A one-dimensional mixture of four Bose gases with contact repulsion

Spinless particles fill an infinite line, with ħ = 1, total density 1 and pair potentials λc δ(x − x′). We bound the ground-state energy per particle, E, at λ = 0.02, 0.2, 1 and 2.

Species | Density | Mass | c with A | c with B | c with C | c with D
A (boson) | 0.2 | 1 | 4 | 4 | 1 | 4
B (boson) | 0.3 | 1 | 4 | 4 | 4 | 3
C (boson) | 0.3 | 1 | 1 | 4 | 6 | 5
D (boson) | 0.2 | 2 | 4 | 3 | 5 | 8

Bounds on E and e(γ) are rounded outwards (lower ones down, upper ones up). Gaps come from the printed numbers.

A Lieb–Liniger gas of density n, inverse mass μ and coupling g has the energy density μn³e(γ)/2, with γ = g/(μn). Here e rises from γ at weak coupling to π²/3, and is enclosed from its integral equation, at the unrounded γ. The lowest state of any symmetry is bosonic, so this is a lower bound for any set of species that share μ and g. Split H into such pieces, where the μ's of those that hold a species add to at most its 1/mass, and the g's of those that hold a pair to at most its λc. The pieces' energies add to a lower bound.

λ | Piece | n | μ | g | γ | e(γ) ≥ | Energy
0.02 | ABCD | 1 | 0.11 | 0.02 | 0.182 | 0.15105 | 0.008308
0.02 | BCD | 0.8 | 0.18 | 0.04 | 0.278 | 0.22061 | 0.010166
0.02 | AD | 0.4 | 0.11 | 0.06 | 1.36 | 0.80535 | 0.002835
0.02 | BC | 0.6 | 0.61 | 0.02 | 0.0546 | 0.049417 | 0.003256
0.02 | CD | 0.5 | 0.1 | 0.04 | 0.800 | 0.53712 | 0.003357
So E ≥ 0.02792. Unused coupling: AB 0.06.
0.2 | ABCD | 1 | 0.17 | 0.2 | 1.18 | 0.7226 | 0.0614
0.2 | BCD | 0.8 | 0.25 | 0.4 | 2.00 | 1.050 | 0.0672
0.2 | BC | 0.6 | 0.5 | 0.2 | 0.667 | 0.4640 | 0.0251
0.2 | CD | 0.5 | 0.08 | 0.4 | 10.0 | 2.310 | 0.0116
0.2 | A | 0.2 | 0.83 | 0.6 | 3.61 | 1.501 | 0.0050
So E ≥ 0.170. Unused coupling: AB 0.6, AD 0.6, DD 0.6.
1 | ABCD | 1 | 0.26 | 1 | 3.85 | 1.552 | 0.2018
1 | BCD | 0.8 | 0.237 | 1.5 | 7.91 | 2.137 | 0.1297
1 | BC | 0.6 | 0.5 | 1.48 | 4.93 | 1.757 | 0.0949
1 | A | 0.2 | 0.74 | 3 | 20.3 | 2.730 | 0.0081
1 | B | 0.3 | 0.003 | 0.02 | 22.2 | 2.773 | 0.0001
1 | C | 0.3 | 0.003 | 2.02 | 2240 | 3.284 | 0.0001
1 | D | 0.2 | 0.003 | 5.5 | 9170 | 3.288 | 0.00004
So E ≥ 0.434. Unused coupling: AB 3, AD 3, BC 0.02, BD 0.5, CD 2.5.
2 | ABCD | 1 | 0.33 | 2 | 6.06 | 1.926 | 0.3178
2 | BCD | 0.8 | 0.17 | 2.4 | 17.6 | 2.661 | 0.1158
2 | BC | 0.6 | 0.5 | 3.6 | 12.0 | 2.434 | 0.1314
2 | A | 0.2 | 0.67 | 6 | 44.8 | 3.015 | 0.0081
So E ≥ 0.573. Unused coupling: AB 6, AD 6, BD 1.6, CC 4, CD 5.6, DD 11.6.

From above, a group of species shares one Lieb–Liniger wavefunction, with μ averaged over its particles and g over its pairs. Groups that overlap are independent, and add the mean field λc n n′ for each two of their species. Separate domains divide the line; n is then the density inside one, and its energy is weighted by its share.

λ | Group | Domain (share) | n | μ | g | γ | e(γ) ≤ | Energy
0.02 | A | 1 (0.47) | 20/47 | 1 | 0.08 | 0.188 | 0.1557 | 0.002819
0.02 | C | 1 (0.47) | 30/47 | 1 | 0.12 | 0.188 | 0.1557 | 0.009515
0.02 | B | 2 (0.53) | 30/53 | 1 | 0.08 | 0.141 | 0.1201 | 0.005772
0.02 | D | 2 (0.53) | 20/53 | 0.5 | 0.16 | 0.848 | 0.5625 | 0.004005
Mean field adds 0.009346, so E ≤ 0.03146.
0.2 | A | 1 (0.47) | 20/47 | 1 | 0.8 | 1.88 | 1.008 | 0.0183
0.2 | C | 1 (0.47) | 30/47 | 1 | 1.2 | 1.88 | 1.008 | 0.0616
0.2 | BD | 2 (0.53) | 50/53 | 0.8 | 0.832 | 1.10 | 0.6884 | 0.1225
Mean field adds 0.0255, so E ≤ 0.228.
1 | A | 1 (0.46) | 10/23 | 1 | 4 | 9.20 | 2.251 | 0.0426
1 | C | 1 (0.46) | 15/23 | 1 | 6 | 9.20 | 2.251 | 0.1436
1 | BD | 2 (0.54) | 25/27 | 0.8 | 4.16 | 5.62 | 1.865 | 0.3198
Mean field adds 0.1304, so E ≤ 0.637.
2 | A | 1 (0.47) | 20/47 | 1 | 8 | 18.8 | 2.694 | 0.0488
2 | C | 1 (0.47) | 30/47 | 1 | 12 | 18.8 | 2.694 | 0.1646
2 | B | 2 (0.33) | 10/11 | 1 | 8 | 8.80 | 2.219 | 0.2751
2 | D | 3 (0.2) | 1 | 0.5 | 16 | 32.0 | 2.916 | 0.1458
Mean field adds 0.2553, so E ≤ 0.890.

Method | λ = 0.02 | λ = 0.2 | λ = 1 | λ = 2
E ≥, pieces of one species (0.04 s per λ) | 0.00997 | 0.049 | 0.087 | 0.097
E ≥, pieces of up to two species (0.09 s) | 0.02059 | 0.122 | 0.273 | 0.330
E ≥, pieces of up to three species (0.2 s) | 0.02744 | 0.167 | 0.429 | 0.561
E ≥, pieces of up to four species (0.2 s) | 0.02792 | 0.170 | 0.434 | 0.573
E ≤, all independent | 0.03598 | 0.310 | 1.388 | 2.698
E ≤, one group | 0.03501 | 0.262 | 0.751 | 1.000
E ≤, all apart | 0.04489 | 0.312 | 0.812 | 1.041
E ≤, best grouping | 0.03146 | 0.228 | 0.637 | 0.890
best gap/upper bound | 11% | 25% | 32% | 36%